The first gap of a non-separable two-dimensional optical lattice, without searching the zone

An atom in the infinite continuum has H = −(∂x² + ∂y²) + V, of period 2π in each coordinate, with

V = −3 C₁ − 2.5 C₂ + 0.8 C₃
C₁ = cos x
C₂ = cos y
C₃ = cos 3x cos y

All quantities are dimensionless, and Eₙ(k) is the nth Bloch level. Bound Δ = min E₂(k) − max E₁(k).

Bounds are rounded outwards (lower ones down, upper ones up). Percentages and bounds on Δ come from the printed numbers.

First compare with separable potentials. For factors in [−1, 1], a product falls short of 1 by at most the sum of their shortfalls, and is at most the mean of their squares. Both bounds are exact at the origin:

−1 + cos 3x + cos y ≤ C₃ ≤ 1/2 + (1/4) cos 6x + (1/4) cos 2y
V ≥ V₋ = −0.8 − 3 cos x + 0.8 cos 3x − 1.7 cos y
V ≤ V₊ = 0.4 − 3 cos x + 0.2 cos 6x − 2.5 cos y + 0.2 cos 2y

Their bands are sums of one-dimensional bands, whose edges are periodic or antiperiodic levels. Leaving out the constants:

axis | V₋: band 1 starts above | V₋: band 2 starts above | V₊: band 1 ends below
x | −1.774 | 0.002 | −1.841
y | −0.851 | 0.618 | −1.376

So E₁ ≤ 0.4 − 1.841 − 1.376 = −2.817 and, exciting along y, E₂ ≥ −0.8 − 1.774 + 0.618 = −1.956. That proves Δ ≥ 0.861.

Next put walls at x, y = ±π. Every Bloch state is allowed by free (Neumann) walls, and every state within hard (Dirichlet) walls obeys any Bloch condition. So at all k, E₂ is at least the second free level N₂, and E₁ at most the first hard level D₁. The box's states separate by parity. Term by term V ≥ −(3×1 + 2.5×1 + 0.8×1) = −6.3, and subdividing the cell proves V ≥ v = −5.21.

The factor cosⁿ(x/2) vanishes on the walls, and has ⟨−∂x²⟩ = n²/(8n − 4) and ⟨cos hx⟩ = n!²/[(n − h)!(n + h)!]. The product with n = 3 and 4 has kinetic energy 9/20 + 4/7, and ⟨C₁⟩ = 3/4, ⟨C₂⟩ = 4/5 and ⟨C₃⟩ = 1/25. So D₁ ≤ −3.196, which with the bound from V₋ gives Δ ≥ 1.24.

N₂ is the least of the second all-even free level and the other parities' lowest ones.

In large bases of sines and cosines, Ritz's method and a Schur complement, with V ≥ −5.21 on the omitted functions, give:

walls | first function | its energy | lowest level | second level
free | 1 | 0 | [−3.235, −3.234] | [−0.032, −0.031]
free | sin(y/2) | 1.5 | [−1.358, −1.357] | –
free | sin(x/2) | 1.75 | [−1.37862, −1.37861] | –
free | sin(x/2) sin(y/2) | 3.25 | [0.677, 0.678] | –
hard | cos(x/2) cos(y/2) | −2.25 | [−3.23001, −3.23000] | –

So N₂ ≥ −1.37862, from the sin(x/2) level, D₁ ≤ −3.23000, and Δ ≥ 1.85138. Conversely, E₂ ≤ −1.37861 at k = (1/2, 0) and E₁ ≥ −3.23001 at (1/2, 1/2), so Δ ≤ 1.85140. Reflected in the walls, a box's states are Bloch states, and here the walls lose nothing within the precision. Smaller bases, with at least one function for each level, fall short of that upper bound on Δ as follows.

kinetic energy up to | free functions | N₂ ≥ | D₁ ≤ | Δ ≥ | relative shortfall | time
1 | 6 | −4.80 | −2.24 | −2.56 | 238% | 8 ms
2.5 | 13 | −3.48 | −3.12 | −0.36 | 119% | 22 ms
5 | 22 | −1.81 | −3.19 | 1.38 | 25% | 10 ms
10 | 39 | −1.396 | −3.223 | 1.827 | 1.3% | 12 ms
20 | 71 | −1.3790 | −3.2291 | 1.8501 | 0.070% | 15 ms
40 | 139 | −1.37862 | −3.23000 | 1.85138 | 0.0011% | 17 ms

Moving one pair of walls to 0 and 2π gives N₂ ≥ −3.233 and D₁ ≤ −1.376 for x; N₂ ≥ −3.232 and D₁ ≤ −1.356 for y. Each of these fails to separate the bands.